Ising model on the fluorite lattice, with J₁, J₂, J₃, J₃′ and h

The infinite fluorite lattice has sites (0,0,0) of type A and (1,1,−1), (1,1,1) of type B, repeated with periods (2,2,0), (2,0,2) and (0,2,2), with metric R² = x² + y² + z². Each site has a spin σ = ±1, and H = Σ J σᵢσⱼ − Σ h σᵢ, counting each pair once, with couplings labelled by symmetry class.

class | R² | example | pairs per site
1 | 3 | (0,0,0) to (1,1,1), A–B | 8/3
2 | 4 | (−1,1,1) to (1,1,1), B–B | 2
3 | 8 | (−1,−1,1) to (1,1,1), B–B | 4
3′ | 8 | (0,0,0) to (2,2,0), A–A | 2

Bound the ground-state energy per site, E₀, for (J₁, J₂, J₃, J₃′, h) = (4, −3, 4, 2, 49), (20, −7, 10, 3, 23), (3, 1, −2, 2, 2) and (12, 8, 4, 5, 82).

With spatial averages M = ⟨σ⟩ and C = ⟨σᵢσⱼ⟩, the energy per site is E = (8/3)J₁C₁ + 2J₂C₂ + 4J₃C₃ + 2J₃′C₃′ − (1/3)hM_A − (2/3)hM_B. An inequality that holds in every state of a small cluster can be averaged over all the cluster's symmetry images. That makes it a linear constraint on these moments in any configuration, periodic or not. Below, a, b, c, … are the values on a cluster's sites, in order, and brackets give the classes of their pairs. Each step adds a constraint that the last optimum violates, and minimizes E again. The steps were picked from a wider search, with the final certificate known.

For (4, −3, 4, 2, 49), E = −(49/3)M_A − (98/3)M_B + (32/3)C₁ − 6C₂ + 16C₃ + 4C₃′. Term by term, E ≥ −257/3 at the moments (M_A, M_B, C₁, C₂, C₃, C₃′) = (1, 1, −1, 1, −1, −1).
On the pair a (−1,−1,1), b (1,1,1) [types BB; in class 3], L₁ = ⟨(1−a)(1−b)⟩ = 1 − 2M_B + C₃ ≥ 0. It was −2 at the last optimum; now linear programming gives E ≥ −161/3 at (1, 1, −1, 1, 1, −1).
On (0,0,0), (1,1,1) [types AB; in class 1], L₂ = ⟨(1−a)(1−b)⟩ = 1 − M_A − M_B + C₁ ≥ 0. It was −2; now E ≥ −127/3 at (1, 0, 0, 1, −1, −1).
On (0,0,0), (2,2,0) [types AA; in class 3′], L₃ = ⟨(1−a)(1−b)⟩ = 1 − 2M_A + C₃′ ≥ 0. It was −2; now E ≥ −110/3 at (0, 0, −1, 1, −1, −1).
On the right triangle a (1,−1,1), b (−1,1,1), c (1,1,1) [types BBB; ac, bc in class 2; ab in 3], ⟨(a+b−c)²⟩ = 3 − 4C₂ + 2C₃ ≥ 1, as the sum is odd, so L₄ = 1 − 2C₂ + C₃ ≥ 0. It was −2; now E ≥ −92/3 at (0, 0, −1, 0, −1, −1).
On (1,1,−1), (1,−1,1), (3,1,1) [types BBB; all pairs in class 3], (a+b+c)² ≥ 1 gives L₅ = 1 + 3C₃ ≥ 0. It was −2; now E ≥ −88/3 at (0, 1/3, −2/3, 1/3, −1/3, −1).
On (0,0,0), (2,2,0), (2,0,2) [types AAA; all pairs in class 3′], (a+b+c)² ≥ 1 gives L₆ = 1 + 3C₃′ ≥ 0. It was −2; now E ≥ −257/9 at (1/3, 1/3, −1/3, 1/3, −1/3, −1/3).
On the tetrahedron a (1,1,−1), b (1,−1,1), c (−1,1,1), d (1,1,1) [types BBBB; ad, bd, cd in 2; ab, ac, bc in 3], ⟨(a+b+c−d−1)²⟩ = 5 − 4M_B − 6C₂ + 6C₃ ≥ 1, so L₇ = 2 − 2M_B − 3C₂ + 3C₃ ≥ 0. It was −2/3; now E ≥ −245/9 at (1/3, 1/3, −1/3, 1/9, −1/3, −1/3).
On the centred tetrahedron a (0,0,0), b (2,2,0), c (1,1,1), d (2,0,2), e (0,2,2) [types AABAA; ac, bc, cd, ce in 1; ab, ad, ae, bd, be, de in 3′], ⟨(a+b+c+d+e−2)²⟩ = 9 − 16M_A − 4M_B + 8C₁ + 12C₃′ ≥ 1, so L₈ = 2 − 4M_A − M_B + 2C₁ + 3C₃′ ≥ 0. It was −4/3; now E ≥ −238/9 at (2/3, 1/3, 0, 1/9, −1/3, 1/3).
On the centred tetrahedron a (−1,−1,−1), b (1,1,−1), c (0,0,0), d (1,−1,1), e (−1,1,1) [types BBABB; ac, bc, cd, ce in 1; ab, ad, ae, bd, be, de in 3], ⟨(a+b+c+d+e−2)²⟩ = 9 − 4M_A − 16M_B + 8C₁ + 12C₃ ≥ 1, so L₉ = 2 − M_A − 4M_B + 2C₁ + 3C₃ ≥ 0. It was −1; now E ≥ −391/15 at (3/5, 3/5, 1/5, 7/15, 1/5, 1/5).
The certificate is E + 391/15 = (133/15)L₁ + (134/15)L₂ + (38/15)L₃ + 2L₇ + (22/45)L₈ + (17/45)L₉, in which no term is negative. From above, a search of periodic cells suggests σ = −1 only where 2x + z ≡ 0 mod 5 (15-site cell). Per cell 16 of 40, 8 of 30, 24 of 60 and 12 of 30 pairs are antiparallel, which matches the optimum, so E₀ = −391/15.
Relative to the ordering energy (a uniformly random configuration’s energy minus this one’s), 391/15, the gap went 229%, 106%, 62%, 41%, 18%, 13%, 9.5%, 4.4%, 1.4%, 0, and dropping one constraint reopens it to 19% (L₁), 34% (L₂), 4.9% (L₃), 3.1% (L₇), 1.9% (L₈) or 1.4% (L₉). The simpler choice of σ = −1 only at (0,0,0), with periods (4,0,0), (0,4,0), (0,0,4) (12-site cell) has moments (1/2, 1, 1/2, 1, 1, 0), so the certificate's nonzero term is L₉ = 3/2, and it lies (17/45)·(3/2) = 17/30 above the lower bound.

For (20, −7, 10, 3, 23), E = −(23/3)M_A − (46/3)M_B + (160/3)C₁ − 14C₂ + 40C₃ + 6C₃′. With L₁ to L₉, E ≥ −1031/15 at (−1/5, −1/5, −1, 1/3, −1/3, −1/3).
On (0,0,0), (−1,−1,1), (1,1,1) [types ABB; ab, ac in 1; bc in 3], (a+b+c)² ≥ 1 gives L₁₀ = 1 + 2C₁ + C₃ ≥ 0. It was −4/3; now E ≥ −353/9 at (−1/9, 1/3, −5/9, 5/9, 1/9, −1/3).
On (0,0,0), (2,2,0), (1,1,1) [types AAB; ac, bc in 1; ab in 3′], (a+b+c)² ≥ 1 gives L₁₁ = 1 + 2C₁ + C₃′ ≥ 0. It was −4/9; now E ≥ −271/7 at (1/7, 1/7, −3/7, 3/7, −1/7, −1/7).
On the sites of L₉, ⟨(a+b+2c+d+e−1)²⟩ = 9 − 4M_A − 8M_B + 16C₁ + 12C₃ ≥ 1, so L₁₂ = 2 − M_A − 2M_B + 4C₁ + 3C₃ ≥ 0. It was −4/7; now E ≥ −317/9 at (1/7, −5/21, −1/3, 1/3, −1/3, −1/3).
On a (1,1,−1), b (0,0,0), c (1,−1,1), d (−1,1,1), e (1,1,1) [types BABBB; ab, bc, bd, be in 1; ae, ce, de in 2; ac, ad, cd in 3], ⟨(a+b+c+d−e)²⟩ = 5 + 4C₁ − 6C₂ + 6C₃ ≥ 1, so L₁₃ = 2 + 2C₁ − 3C₂ + 3C₃ ≥ 0. It was −2/3; now E ≥ −289/9 at (1/7, −5/21, −1/3, 1/9, −1/3, −1/3).
On the sites of L₈, ⟨(a+b+c+d+e)²⟩ = 5 + 8C₁ + 12C₃′ ≥ 1, so L₁₄ = 1 + 2C₁ + 3C₃′ ≥ 0. It was −2/3; now E ≥ −94/3 at (2/7, −1/7, −1/2, 1/3, 0, 0).
The certificate is E + 94/3 = 3L₁₀ + (5/2)L₁₁ + (23/3)L₁₂ + (14/3)L₁₃ + (7/6)L₁₄. Take σ = −1 only where 3x + z ≡ 0, 2 mod 8 (12-site cell). Per cell 24 of 32, 8 of 24, 24 of 48 and 12 of 24 pairs are antiparallel, and the moments are (0, 0, −1/2, 1/3, 0, 0), so E₀ = −94/3.
Relative to the ordering energy, 94/3, the gap went 119%, 25%, 24%, 12%, 2.5%, 0, and dropping one constraint reopens it to 5.3% (L₁₀), 5.3% (L₁₁), 15% (L₁₂), 8.2% (L₁₃) or 2.5% (L₁₄). The simpler choice of σ = −1 on type A and σ = +1 on type B has moments (−1, 1, −1, 1, 1, 1), so the certificate's nonzero term is L₁₄ = 2, and it lies (7/6)·2 = 7/3 above the lower bound.

For (3, 1, −2, 2, 2), E = −(2/3)M_A − (4/3)M_B + 8C₁ + 2C₂ − 8C₃ + 4C₃′. With L₁ to L₁₄, E ≥ −15 at (−1/2, 1, −1/2, −1, 1, 0).
On (−1,1,1), (1,1,1) [types BB; in class 2], L₁₅ = ⟨(1−a)(1−b)⟩ = 1 − 2M_B + C₂ ≥ 0. It was −2; now E ≥ −57/4 at (3/8, 0, −5/8, −1, 1, 1/4).
On (0,0,0), (−1,1,1), (1,1,1) [types ABB; ab, ac in 1; bc in 2], (a+b+c)² ≥ 1 gives L₁₆ = 1 + 2C₁ + C₂ ≥ 0. It was −5/4; now E ≥ −38/3 at (0, 1/2, −1/2, 0, 1, 0).
On a (0,0,0), b (2,2,0), c (1,−1,1), d (−1,1,1), e (1,1,1), f (2,0,2) [types AABBBA; ac, ad, ae, be, cf, ef in 1; ce, de in 2; cd in 3; ab, af, bf in 3′; bc, bd, df in a further class 4, with R² = 11], ⟨(a+b+2c−d+e+f)²⟩ = 9 + 12C₁ + 2C₂ − 4C₃ + 6C₃′ ≥ 1, so L₁₇ = 4 + 6C₁ + C₂ − 2C₃ + 3C₃′ ≥ 0. It was −1; now E ≥ −104/9 at (1/3, 1/3, −1/3, −1/3, 1, 1/9).
On a (1,1,−1), b (0,0,0), c (2,2,0), d (1,−1,1), e (−1,1,1), f (1,1,1), g (2,0,2), k (0,2,2) [types BAABBBAA], add these lines, whose means follow the arrows:
  −3(b + c + g + k) → −12M_A
  −(a + d + e) − 3f → −6M_B
  3(ac + bf + cf + dg + ek + fg + fk) + ab + bd + be → 24C₁
  af + df + ef → 3C₂
  −2(ad + ae + de) → −6C₃
  3(bc + bg + bk + cg + ck + gk) → 18C₃′
Over 2⁸ states the least sum is −15, so L₁₈ = 5 − 4M_A − 2M_B + 8C₁ + C₂ − 2C₃ + 6C₃′ ≥ 0. It was −4/3; now E ≥ −34/3 at (0, 1/2, −1/2, 0, 1, 1/3).
The certificate is E + 34/3 = (1/2)L₁₅ + (1/3)L₁₆ + L₁₇ + (1/6)L₁₈ + (17/3)(1 − C₃). Take σ = −1 only at (0,0,0), (1,3,1), (1,1,3), with periods (2,0,2), (2,0,−2), (0,4,0) (6-site cell). Per cell 8 of 16, 12 of 12, 0 of 24 and 8 of 12 pairs are antiparallel, and the moments are (0, 0, 0, −1, 1, −1/3), so E₀ = −34/3.
Relative to the ordering energy, 34/3, the gap went 32%, 26%, 12%, 2.0%, 0, and dropping one constraint reopens it to 8.8% (L₁₅), 2.9% (L₁₆), 8.8% (L₁₇) or 2.0% (L₁₈). The simpler choice of σ = −1 on type A and σ = +1 on type B has moments (−1, 1, −1, 1, 1, 1), so the certificate's nonzero term is L₁₈ = 4, and it lies (1/6)·4 = 2/3 above the lower bound.

For (12, 8, 4, 5, 82), E = −(82/3)M_A − (164/3)M_B + 32C₁ + 16C₂ + 16C₃ + 10C₃′. With L₁ to L₁₈, E ≥ −124/3 at (5/7, 1/7, −1/7, −5/7, −1/7, 3/7).
On a (0,0,0), b (−1,−1,1), c (1,−1,1), d (−1,1,1), e (1,1,1) [types ABBBB; ab, ac, ad, ae in 1; bc, bd, ce, de in 2; be, cd in 3], ⟨(a+b+c+d+e−2)²⟩ = 9 − 4M_A − 16M_B + 8C₁ + 8C₂ + 4C₃ ≥ 1, so L₁₉ = 2 − M_A − 4M_B + 2C₁ + 2C₂ + C₃ ≥ 0. It was −8/7; now E ≥ −1592/45 at (1/15, 11/15, −1/5, 7/15, 7/15, −1/5).
On a (2,0,−2), b (1,−1,−1), c (3,−1,−1), d (1,1,−1), e (3,1,−1), f (2,−2,0), g (0,0,0), k (4,0,0), l (2,2,0), m (1,−1,1), o (3,−1,1), p (1,1,1), r (3,1,1), s (2,0,2) [types ABBBBAAAABBBBA], add:
  −4(a + f + g + k + l + s) → −24M_A
  −4(b + c + d + e + m + o + p + r) → −32M_B
  ab + ac + ad + ae + bf + bg + cf + ck + dg + dl + ek + el + fm + fo + gm + gp + ko + kr + lp + lr + ms + os + ps + rs → 24C₁
  bc + bd + bm + ce + co + de + dp + er + mo + mp + or + pr → 12C₂
  af + ag + ak + al + fg + fk + fs + gl + gs + kl + ks + ls → 12C₃′
Over 2¹⁴ states the least sum is −24, so L₂₀ = 6 − 6M_A − 8M_B + 6C₁ + 3C₂ + 3C₃′ ≥ 0. It was −2/3; now E ≥ −172/5 at (3/5, 3/5, 1/5, 1/5, 1/5, 1/5).
On a (1,−1,−1), b (3,−1,−1), c (1,1,−1), d (3,1,−1), e (2,−2,0), f (0,0,0), g (4,0,0), k (2,2,0), l (1,−1,1), m (3,−1,1), o (1,1,1), p (3,1,1) [types BBBBAAAABBBB], add:
  −4(e + f + g + k) → −16M_A
  −5(a + b + c + d + l + m + o + p) → −40M_B
  ae + af + be + bg + cf + ck + dg + dk + el + em + fl + fo + gm + gp + ko + kp → 16C₁
  ab + ac + al + bd + bm + cd + co + dp + lm + lo + mp + op → 12C₂
  am + ao + bl + bp + cl + cp + dm + do → 8C₃
  ef + eg + fk + gk → 4C₃′
Over 2¹² states the least sum is −24, so L₂₁ = 6 − 4M_A − 10M_B + 4C₁ + 3C₂ + 2C₃ + C₃′ ≥ 0. It was −2/5; now E ≥ −34 at (1/2, 1/2, 0, 1/6, 1/6, 1/6).
The certificate is E + 34 = (2/3)L₂ + (4/3)L₈ + (10/3)L₉ + 4L₁₉ + (5/3)L₂₀ + L₂₁. Take σ = −1 only at (0,0,0), (1,3,1), (1,5,1), with periods (2,0,2), (2,4,−2), (−2,4,2) (12-site cell). Per cell 16 of 32, 10 of 24, 20 of 48 and 10 of 24 pairs are antiparallel, which matches the optimum, so E₀ = −34.
Relative to the ordering energy, 34, the gap went 22%, 4.1%, 1.2%, 0, and dropping one constraint reopens it to 0.28% (L₂), 1.3% (L₈), 5.9% (L₉), 9.0% (L₁₉), 2.6% (L₂₀) or 1.2% (L₂₁). For general couplings the multipliers are (2J₂ + 4J₃ − 22J₃′ + h)/6 on L₂, (8J₂ + 16J₃ − 8J₁ − 4J₃′)/9 on L₈, (32J₁ − 26J₂ + 20J₃ + 22J₃′ − 3h)/36 on L₉, (10J₂ + 12J₃ − 6J₃′ − h)/4 on L₁₉, (16J₁ − 10J₂ − 20J₃ + 14J₃′ − h)/12 on L₂₀ and (3h − 16J₁ − 2J₂ − 4J₃ − 2J₃′)/12 on L₂₁. Varying h alone, the proof holds for 78 ≤ h ≤ 98. Above 98 the structure is beaten by σ = −1 only where 3x + 5y − z ≡ 0, 5, 11, 16 mod 24 (18-site cell), with moments (1/3, 2/3, 0, 4/9, 1/3, 0).

The searches whose results were kept took 2 s.